Bounds on the spin states of a square of two-orbital ions with four electrons

The cluster has eight orbitals and four electrons, with model parameters in eV:
- ions A, C and D: orbitals a and b at ε = 0; U = 1.5, J = 0.3
- ion B: orbitals a and b at ε = 0; U = 1.5, J = 0.3
Each atom has Σ εᵢnᵢ + U Σ nᵢ↑nᵢ↓, plus Kanamori's (U − 5J/2)nᵢnⱼ − 2J Sᵢ·Sⱼ + J(c†ᵢ↑c†ᵢ↓cⱼ↓cⱼ↑ + h.c.) for each pair of its orbitals. The hopping −t Σσ (c†ᵢσ cⱼσ + h.c.) has t = 0.6 for A(a)–B(a), B(a)–C(a), C(a)–D(a) and A(a)–D(a); t = 0.3 for A(b)–B(b), B(b)–C(b), C(b)–D(b) and A(b)–D(b).

E(S) is this finite model's lowest energy with total spin S. Which spin is lowest, and how much of the Hilbert space does a proof need?

Bounds are rounded outwards (lower ones down, upper ones up). Unless stated otherwise, differences and percentages come from the printed numbers.

Write n(s) for an atom with n electrons and spin s. The atomic multiplets used below are
- A, C and D: 0(0) at 0; 1(1/2) at 0; 2(1) at 0.6; 2(0) at 1.2 and 1.8; 3(1/2) at 3
- B: 0(0) at 0; 1(1/2) at 0; 2(1) at 0.6; 2(0) at 1.2

Sort the states of spin S into classes by the multiplet on each atom, merging classes that differ by a symmetry of the bond pattern. If a state's parts have lengths xₖ, then ⟨H⟩ ≥ Σ fₖxₖ² − 2Σ τₖₗxₖxₗ, where fₖ is class k's atomic energy and τₖₗ, for l < k, is the norm of the hopping between two classes. So this comparison matrix's lowest eigenvalue bounds E(S) from below. H also conserves the parity of the electron count in each of {A(a), B(a), C(a), D(a)} and {A(b), B(b), C(b), D(b)}, so each parity sector can have its own matrix, and E(S) is at least the least of their bounds. Numerically a lowest state lies in (even, even) for S = 0, 1 and 2. There the matrix has 18 classes for S = 0, 13 classes for S = 1 and five classes for S = 2, of which the table lists the main ones.

class | A B C D | f | τ to earlier rows, S = 0 | τ to earlier rows, S = 1 | τ to earlier rows, S = 2 | x² at the bound, S = 0 | true weight
1 | 1(1/2) 1(1/2) 1(1/2) 1(1/2) | 0 | – | – | – | 0.253 | 0.230
2 | 2(1) 1(1/2) 0(0) 1(1/2) | 0.6 | – | – | – | 0.069 | 0.108
3 | 2(1) 1(1/2) 1(1/2) 0(0) | 0.6 | 1.43 to 1, 1.01 to 2 | 1.39 to 1, 1.27 to 2 | 1.57 to 1, 1.34 to 2 | 0.185 | 0.312
4 | 2(0) 1(1/2) 0(0) 1(1/2) | 1.2 | 0.822 to 3 | 0.822 to 3 | no such state | 0.062 | 0.050
5 | 2(0) 1(1/2) 1(1/2) 0(0) | 1.2 | 1.62 to 1, 0.822 to 2, 1.37 to 4 | 1.32 to 1, 0.671 to 2, 1.37 to 4 | no such state | 0.169 | 0.109
6 | 2(1) 0(0) 2(1) 0(0) | 1.2 | 1.34 to 3 | 1.34 to 3 | 1.34 to 3 | 0.015 | 0.037
7 | 2(1) 2(1) 0(0) 0(0) | 1.2 | 0.949 to 3 | 0.949 to 3 | 0.949 to 3 | 0.015 | 0.034
8 | 2(0) 1(1/2) 0(0) 1(1/2) | 1.8 | 0.735 to 3, 0.474 to 5 | 0.735 to 3, 0.474 to 5 | no such state | 0.036 | 0.019
9 | 2(0) 1(1/2) 1(1/2) 0(0) | 1.8 | 1.56 to 1, 0.581 to 2, 0.474 to 4, 1.27 to 8 | 1.27 to 1, 0.529 to 2, 0.474 to 4, 1.27 to 8 | no such state | 0.101 | 0.034
10 | 2(1) 0(0) 2(0) 0(0) | 1.8 | no such state | 0.949 to 3, 0.949 to 5 | no such state | – | –
11 | 2(1) 2(0) 0(0) 0(0) | 1.8 | no such state | 0.671 to 3, 0.671 to 5 | no such state | – | –
12 | 2(0) 0(0) 2(0) 0(0) | 3 | 0.949 to 5, 0.949 to 9 | no such state | no such state | 0.011 | 0.00001
13 | 3(1/2) 0(0) 1(1/2) 0(0) | 3 | 1.04 to 3, 0.671 to 5, 0.600 to 9 | 1.04 to 3, 0.671 to 5, 0.600 to 9 | no such state | 0.026 | 0.023
14 | 3(1/2) 1(1/2) 0(0) 0(0) | 3 | 0.822 to 2, 0.671 to 4, 1.16 to 7, 0.600 to 8, 0.849 to 13 | 0.748 to 2, 0.671 to 4, 0.949 to 7, 0.600 to 8, 0.949 to 11, 0.849 to 13 | no such state | 0.024 | 0.026
the rest | … | … | … | … | … | 0.034 | 0.018

With their entries unrounded, the whole matrices' lowest eigenvalues are at least −3.528, −3.330 and −2.080. Next, keep all states below a cut in f. Alone they give an upper bound. Keeping their coupling to the rest, whose own block is replaced by floors from its comparison matrix, gives a lower bound. For S = 0 the cuts keep 80, 254 and 332 of 336 states. The last row is a verified diagonalization, and the others took 0.7 s in all.

method | E(0) | E(1) | E(2)
classes by charge alone | ≥ −3.220 | ≥ −2.911 | ≥ −2.080
classes by multiplet | ≥ −3.587 | ≥ −3.521 | ≥ −2.080
classes by multiplet and parity | ≥ −3.528 | ≥ −3.330 | ≥ −2.080
cut at 1 eV | [−3.268, −1.358] | [−2.542, −1.277] | [−1.422, −1.388]
cut at 3 eV | [−2.572, −2.279] | [−2.131, −1.960] | [−1.422, −1.421]
cut at 6 eV | [−2.516, −2.511] | [−2.111, −2.110] | [−1.422, −1.421]
all states | [−2.5157, −2.5156] | [−2.1102, −2.1101] | [−1.4220, −1.4219]

For S = 0 the multiplet bound in the sector shown misses the last row's upper end by 1.0124 eV, or 40% of |E(0)|, which measures the gain from hopping. Making the true state's couplings between classes all negative accounts for 0.1% of the unrounded slack; that part is interference around loops of classes. Finer classes needn't help: for S = 0 and 1, splitting the charge classes by multiplet lowers the bound. The ground state is a singlet, and the triplet is 405.4 to 405.6 meV higher. Given its upper bound, the rows down to the cut at 3 eV already exclude the other spins shown.

With every hopping scaled, the bound by multiplet and parity and a numerical eigenvector give these brackets.

factor | E(0) | E(1) | E(2) | width/|E(0)|
0.25 | [−0.423, −0.269] | [−0.385, −0.223] | [−0.254, −0.200] | 57%
0.5 | [−1.349, −0.922] | [−1.275, −0.764] | [−0.813, −0.575] | 46%
1.5 | [−5.821, −4.215] | [−5.464, −3.544] | [−3.382, −2.300] | 38%
2 | [−8.150, −5.954] | [−7.621, −5.007] | [−4.693, −3.188] | 37%